Thermal correlation of the spin-½ XY ferromagnet in a field on the chain with second neighbours at T = 5

The infinite chain with second neighbours has a site at each integer. Sites that differ by 1 share a bond of type 1, and those that differ by 2 share a bond of type 2. Each site has Pauli matrices X, Y, Z, and H is the sum of −XᵢXⱼ − YᵢYⱼ over bonds of type 1, −(1/2) XᵢXⱼ − (1/2) YᵢYⱼ over bonds of type 2 and −Zᵢ over sites. Bound ⟨X₁X₂⟩, where spin 1 is on the site at 0 and spin 2 is on the site at 1, in any equilibrium state at temperature T = 5 that has all of H's symmetries.

Bounds are rounded outwards (lower ones down, upper ones up), unless marked "about". Gaps come from the printed numbers.

In equilibrium no local operator a can lower the free energy, which gives the energy–entropy balance ⟨a†[H,a]⟩/T ≥ ⟨a†a⟩ ln(⟨a†a⟩/⟨aa†⟩). The right side is convex, and so at least its tangent (1 + t)⟨a†a⟩ − c⟨aa†⟩ whenever c ≥ eᵗ.

Let spins 3, 4, 5 and 6 be those at positions −1, 2, −2 and 3. Then [H, X₁] = 2iZ₁Y₂ + 2iZ₁Y₃ + iZ₁Y₄ + iZ₁Y₅ − 2iY₁ and [H, Z₁] = 2iY₁X₂ + 2iY₁X₃ − 2iX₁Y₂ − 2iX₁Y₃ + iY₁X₄ + iY₁X₅ − iX₁Y₄ − iX₁Y₅, and so on. Symmetry, with complex conjugation, reduces the averages needed below to m₁ = ⟨X₁X₂⟩, m₂ = ⟨Z₁Z₂⟩, m₃ = ⟨Z₁⟩, m₄ = ⟨X₂X₃⟩, m₅ = ⟨X₂X₅⟩ and m₆ = ⟨Z₂Z₃⟩. Each inequality is scaled to whole numbers.

For a lower bound:
a = X₂ + X₁ − iY₁Z₂ − iZ₁Y₂ has ⟨a†a⟩ = 4 + 4m₂, ⟨aa†⟩ = 4 + 8m₁ − 4m₂ and ⟨a†[H,a]⟩ = −8 + 16m₁ − 8m₂ + 16m₃ + 16m₄, and with t = 1/8, c = 17/15 gives −47 + 368m₁ − 319m₂ + 96m₃ + 96m₄ ≥ 0.
a = Z₂ − iX₁Y₂ + iY₁X₂ − Z₁ has ⟨a†a⟩ = 4 − 8m₁ − 4m₂, ⟨aa†⟩ = 4 + 8m₁ − 4m₂ and ⟨a†[H,a]⟩ = −16 + 40m₁ + 16m₂ − 8m₅, and with t = −1/8, c = 23/26 gives −411 + 2870m₁ + 411m₂ − 208m₅ ≥ 0.
The positive operator (1 + X₂X₅)(1 − X₁X₅) gives 1 − m₁ − m₄ + m₅ ≥ 0.
Added with weights 4, 3, 337, these make −1084 + 9745m₁ − 43m₂ + 384m₃ + 47m₄ − 287m₅ ≥ 0. As no m exceeds 1 in size, m₁ ≥ 323/9745, about 0.033.

For an upper bound:
a = X₁X₂ + Y₁Y₂ + Z₁Z₂ has ⟨a†a⟩ = 3 − 4m₁ − 2m₂, ⟨aa†⟩ = 3 − 4m₁ − 2m₂ and ⟨a†[H,a]⟩ = 8m₁ − 8m₅, and with t = 0, c = 1 gives m₁ − m₅ ≥ 0.
a = X₂ + X₁Z₂ + iY₁ + iZ₁Y₂ has ⟨a†a⟩ = 4 − 4m₂, ⟨aa†⟩ = 4 + 4m₂ and ⟨a†[H,a]⟩ = 16m₁ + 16m₄, and with t = 1/2, c = 5/3 gives 5 + 24m₁ + 95m₂ + 24m₄ ≥ 0.
a = Z₂ + iX₁Y₂ − iY₁X₂ − Z₁ has ⟨a†a⟩ = 4 + 8m₁ − 4m₂, ⟨aa†⟩ = 4 − 8m₁ − 4m₂ and ⟨a†[H,a]⟩ = 16 + 56m₁ − 16m₂ + 32m₄ + 8m₅, and with t = 3/2, c = 9/2 gives 7 − 28m₁ − 7m₂ + 4m₄ + m₅ ≥ 0.
The positive operator (1 − X₂X₃)(1 − Y₂Y₃) gives 1 − 2m₄ − m₆ ≥ 0.
The positive operator (1 + Z₂Z₃)(1 + Z₁Z₃) gives 1 + 2m₂ + m₆ ≥ 0.
Added with weights 36, 1, 36, 82, 82, these make 421 − 948m₁ + 7m₂ + 4m₄ ≥ 0. As no m exceeds 1 in size, m₁ ≤ 36/79, about 0.456.

Imposing this for every a on k connected sites, at 12 equally spaced t up to ±1.1, with stationarity and positive density matrices on k + 1 sites, is a semidefinite program. Gaps are relative to a 14-site cluster's uncertified 0.22.
k | shapes of k sites | unknown averages | m₁ ≥ | m₁ ≤ | gap | time
1 | 1 | 5 | −0.405 | 1.000 | 639% | 0.08 s
2 | 2 | 19 | 0.096 | 0.363 | 121% | 0.2 s
3 | 3 | 97 | 0.158 | 0.302 | 65% | 4 s

At k = 3, the range is [−0.634, 0.662] without the balance inequalities, [0.157, 0.618] with only the negative t, [0.121, 0.302] with only the positive t, and [0.156, 0.327] with four t up to ±0.9. Leaving out stationarity changes neither end by as much as 0.001. At other temperatures, with the t spaced to suit, it is [0.048, 0.057] at T = 20, [0.091, 0.127] at T = 10, [0.227, 0.594] at T = 5/2 and [0.271, 0.658] at T = 5/4.